The 2sσ level of OH⁸⁺ at R = 0.8 bohr

An electron in ℝ³ has H = −½Δ − 8/r_A − 1/r_B in atomic units, with A and B fixed 0.8 apart. In ξ = (r_A+r_B)/0.8 and η = (r_B−r_A)/0.8, 2sσ has axial angular momentum m = 0, one node in ξ and no node in η. We enclose the 2sσ eigenvalue E.

Bounds are rounded outwards (lower ones down, upper ones up). Gaps and percentages come from the printed numbers, unless stated otherwise.

At R = 0 the level is the 2s state of charge 9, at −81/8. At large R, 2sσ becomes A's n = 2 parabolic state with n₁ = 1, n₂ = 0, at −8.

With E = −(25/8)p², 2r_Ar_B(H−E) splits into
X = −∂(ξ²−1)∂ + p²(ξ²−1) − 7.2ξ on ξ > 1 and Y = −∂(1−η²)∂ + p²(1−η²) − 5.6η on |η| < 1.
Let α be X's second eigenvalue, and β Y's lowest. Both grow with p, and they cancel at the p of 2sσ. So any p and λ with α ≥ λ ≥ −β prove E ≥ −(25/8)p², and the reverse inequalities prove the reverse.

For a lower bound take p = 1.7 and λ = 1.8, and put ν = 7.2/2p = 36/17 and x = 3.4(ξ−1). Expand in Laguerre functions, f = e^(−x/2) Σ cₖLₖ(x). X is the diagonal 6.8(k+1/2) − ν(ν−1) − 7.2, plus D†D with D = x d/dx + x/2 − 19/17. D†D is a sum of squares that link neighbouring k. Dropping the squares that reach k ≥ 3 can only lower X − 1.8. It leaves a diagonal tail ≥ 12.4 and this form, exact in the proof and rounded here:
−7.967c₀² − 1.167c₁² + 5.633c₂² + (1.118c₀ + c₁)² + (0.1176c₁ + 2c₂)².
Gaussian elimination, here and below on the exact form, gives the pivots −6.72 (c₀), 0.0330 (c₁), 7.96 (c₂). Each negative one counts an eigenvalue under λ, and with one negative pivot, α ≥ 1.8.

On series Σ (2l+1)uₗPₗ(η) of Legendre polynomials, Y + 1.8 has the form Σ [(2l+1)(l²+l−3.8)uₗ² + 5.6(l+1)(uₗ−uₗ₊₁)² + 2.89(l+1)(l+2)(uₗ−uₗ₊₂)²/(2l+3)]. Dropping the squares that reach l ≥ 4 leaves a tail ≥ 16.2 and this symmetric 4×4 band matrix:
l | diagonal | to l+1 | to l+2 | pivot
0 | 3.727 | −5.6 | −1.927 | 3.73
1 | 14.87 | −11.2 | −3.468 | 6.45
2 | 40.93 | −16.8 | – | 9.14
3 | 77.67 | – | – | 10.8
With no negative pivot, β ≥ −1.8 and E ≥ −(25/8)(1.7)² ≥ −9.04.

For an upper bound keep every square, but set the coefficients with k ≥ 3 or l ≥ 4 to zero, which can only raise α and β. At p = 1.675, λ = 1.6 and ν = 144/67, X − 1.6 gives
−7.920c₀² − 1.220c₁² + 5.480c₂² + (1.149c₀ + c₁)² + (0.1493c₁ + 2c₂)² + (−0.8507c₂)²,
with pivots −6.60 (c₀), 0.00238 (c₁), −27.2 (c₂), so α < 1.6. Y + 1.6 gives Σ [(2l+1)(l²+l−4)uₗ² + 5.6(l+1)(uₗ−uₗ₊₁)² + 2.805625(l+1)(l+2)(uₗ−uₗ₊₂)²/(2l+3)], which is about −10 at (u₀, u₁, u₂, u₃) = (14, 8, 3, 1). So β < −1.6 and E < −8.76.

Keeping N Laguerre and L Legendre terms, and tuning p, gives these bounds on E. The spreads are the distances between the two bounds on α, and on β, at the true p.
N | L | α spread | β spread | lower | upper | gap/(−E) | time
0 | 0 | – | – | −16.4 | none | – | 5 ms
3 | 2 | 0.0006 | 3 | −12.2 | −8.0 | 48% | 7 ms
3 | 4 | 0.0006 | 0.2 | −8.98 | −8.81 | 1.9% | 5 ms
3 | 6 | 0.0006 | 0.0005 | −8.8269 | −8.8257 | 0.014% | 5 ms
4 | 8 | 3×10⁻⁵ | 3×10⁻⁷ | −8.826046 | −8.826011 | 0.00040% | 8 ms
5 | 8 | 3×10⁻⁶ | 3×10⁻⁷ | −8.8260260 | −8.8260227 | 3.7×10⁻⁵% | 6 ms
6 | 8 | 3×10⁻⁷ | 3×10⁻⁷ | −8.82602437 | −8.82602374 | 7.1×10⁻⁶% | 5 ms
The first row, with no squares, solves 6p + 3.6/p − 12.96/p² = 12.8. With long cuts but one whole group of squares omitted, the bound is −11.1 without 5.6(1−η) (26% too low), −10.2 without p²(1−η²) (16% too low) and −10.1 without D†D (14% too low).

Uncertified, the eigenfunctions of X and Y for 2sσ have ⟨ξ⟩ = 1.809, ⟨ξ²⟩ = 3.783, ⟨η⟩ = 0.759 and ⟨η²⟩ = 0.630. So ⟨1/r_A⟩ = (5/2)(1.809 + 0.759)/(3.783 − 0.630) = 2.04, ⟨1/r_B⟩ = (5/2)(1.809 − 0.759)/(3.783 − 0.630) = 0.833. Their unrounded values give ⟨−½Δ⟩ = 8.29 and, by the virial theorem, dE/dR = 0.66.

Changing the number of η nodes from 0, cuts that reach a gap of 0.01% before rounding give:
level | ξ, η nodes | p | N | L | E
2sσ | 1, 0 | 1.7 | 4 | 6 | [−8.8266, −8.8259]
3pσ | 1, 1 | 1.2 | 3 | 7 | [−4.4109, −4.4108]
4dσ | 1, 2 | 0.93 | 4 | 7 | [−2.6748, −2.6746]
5fσ | 1, 3 | 0.73 | 5 | 7 | [−1.6446, −1.6444]
6gσ | 1, 4 | 0.60 | 7 | 8 | [−1.1308, −1.1307]